Rotational levels of ²³Na¹⁹⁷Au up to J = 80

For the ¹Σ⁺ state of ²³Na¹⁹⁷Au, let ρ = r/(2.574 Å) > 0 be the scaled bond length and z = 1 − 1/ρ. At rotational quantum number J, in cm⁻¹,

H_J = 0.1236(−d²/dρ² + J(J + 1)/ρ²) + V, V = 120600z² − 102000z³ + 17000z⁴ − 241000z⁵ + 2200000z⁶.

The constant B = 0.1236 belongs to the reduced mass 20.587 u. V was fitted to CCSD(T)/def2-TZVPP energies from 2.31 to 3.06 Å (rms error 0.7 cm⁻¹ about its unrounded minimum) and made to keep a single well outside that range; the rounded numbers define H_J.

Bound the lowest eigenvalue E(J) for J ≤ 80, and the rotational constant B₀ = 0.1236⟨1/ρ²⟩ of the J = 0 state. All claims are about this model, not about experiment.

Bounds, including the coefficients of linear ones, the range of B₀'s percentage change and any figure marked "at least", are rounded outwards (lower ones down, upper ones up). Gaps and percentages come from the printed numbers.

By Sturm's theorem V ≥ 100990z² for all z < 1. The right side is Kratzer's potential, 100990/ρ² − 201980/ρ + 100990. Its 1/ρ² term joins the centrifugal one, leaving a Coulomb problem at any J. With g = 100990/0.1236 = 817071.197 and n = ½ + √(g + (J + ½)²),

E(J) ≥ 100990·(1 − g/n²).

At J = 0, n = 904.420045 and E ≥ 111.6; at J = 80, n = 907.997354 and E ≥ 904.9. The curve 101000z² − 1, also under V and with its own g = 817152.104, gives a lower bound β on the next level when n is raised by 1.

Trial functions ρ^p exp(−bρ) have rational moments. For J = 0 take p = 988.6 and b = 987, so that (1977.2 − k)⟨zᵏ⁺¹⟩ = (3.2 − 2k)⟨zᵏ⟩ + k⟨zᵏ⁻¹⟩ and ⟨z⟩ = 0.00162, ⟨z²⟩ = 0.000507004, ⟨z³⟩ = 1.433×10⁻⁶, ⟨z⁴⟩ = 7.68×10⁻⁷, ⟨z⁵⟩ = 1.04×10⁻⁹ and ⟨z⁶⟩ = 1.94×10⁻⁹. The kinetic energy is 0.1236·987²/1976.2 = 60.9287 and ⟨V⟩ = 61.1447 − 0.1462 + 0.0131 − 0.0002 + 0.0043. The sum ε, rounded up below, is an upper bound, and with the variance σ² Temple's lower bound is ε − σ²/(β − ε).

J | Kratzer's bound | p | b | ε | σ² | β | Temple's bound
0 | 111.6 | 988.6 | 987 | 121.945 | 8.39 | 333.3 | 121.904
20 | 163.4 | 988.1 | 986 | 173.689 | 8.36 | 385 | 173.648
40 | 313.6 | 987.3 | 984 | 323.740 | 8.25 | 534.6 | 323.699
60 | 561.2 | 985.3 | 980 | 571.358 | 8.20 | 781.5 | 571.318
80 | 904.9 | 983.2 | 975 | 915.320 | 8.05 | 1124 | 915.281

At J = 80 the gap between the bounds, relative to the rotational energy 793.4, is 1.3% with Kratzer's curve (200 ms) and 0.0049% with Temple's (60 ms, given β). Mixing in the powers ρ^(p−2) to ρ^(p+2) gives [915.308782, 915.308792], or 1.3×10⁻⁶% (3 ms, given β, p and b), and with ρ^(p−4) to ρ^(p+4) the gap is 1.3×10⁻⁷% (5 ms). Those nine functions give 121.932815 ≤ E(0) ≤ 121.932816, 173.676767 ≤ E(20) ≤ 173.676768, 323.727760 ≤ E(40) ≤ 323.727761, 571.346153 ≤ E(60) ≤ 571.346154 and 915.308789 ≤ E(80) ≤ 915.308790.

H_J is linear in λ = J(J + 1), so E is a minimum of linear functions and concave in λ. It lies above the chord from λ = 0 to 6480, and below the line given by the J = 0 trial function, whose ⟨1/ρ²⟩ is 1974²/(1977.2·1976.2). For all 81 values of J at once,

121.932 + 0.122434λ ≤ E(J) ≤ 121.945 + 0.123263λ.

At J = 40 (λ = 1640) this reads 322.72376 ≤ E ≤ 324.09632. The chord loses 1.0 there, against 10 for Kratzer's curve.

B₀ is the slope at λ = 0, so it lies between the slopes of the chords on either side. The operator is just as well defined for the unphysical λ = ±¼. Thirteen functions give E ≥ 121.9020023952 at λ = −¼, E ≤ 121.9328156478 at 0 and E ≥ 121.9636288845 at ¼, so 0.123252946 ≤ B₀ ≤ 0.123253011. Zero-point motion thus changes the rotational constant of ²³Na¹⁹⁷Au by −0.2808% to −0.2807%. Dunham's first-order estimate, with ω = 2√(0.1236·120600) and a₁ = −102000/120600 − 2, is B + 3B²(1 + a₁)/ω = 0.123253564, too high by at least 5.5×10⁻⁷.

Concavity also makes the rigid rotor E(0) + B₀λ an upper bound. Its certified excess, beside the usual centrifugal estimate (0.1236²/120600)λ², is:

J | excess | estimate
20 | [0.022284, 0.022314] | 0.0223454
40 | [0.33988, 0.34000] | 0.340704
60 | [1.69244, 1.69269] | 1.69688
80 | [5.30311, 5.30354] | 5.3191

At J = 80 the estimate is too high by at least 0.015.

Gaps and ratios use the printed bounds unless stated. Intermediate decimals and uncertified values are each rounded from full precision.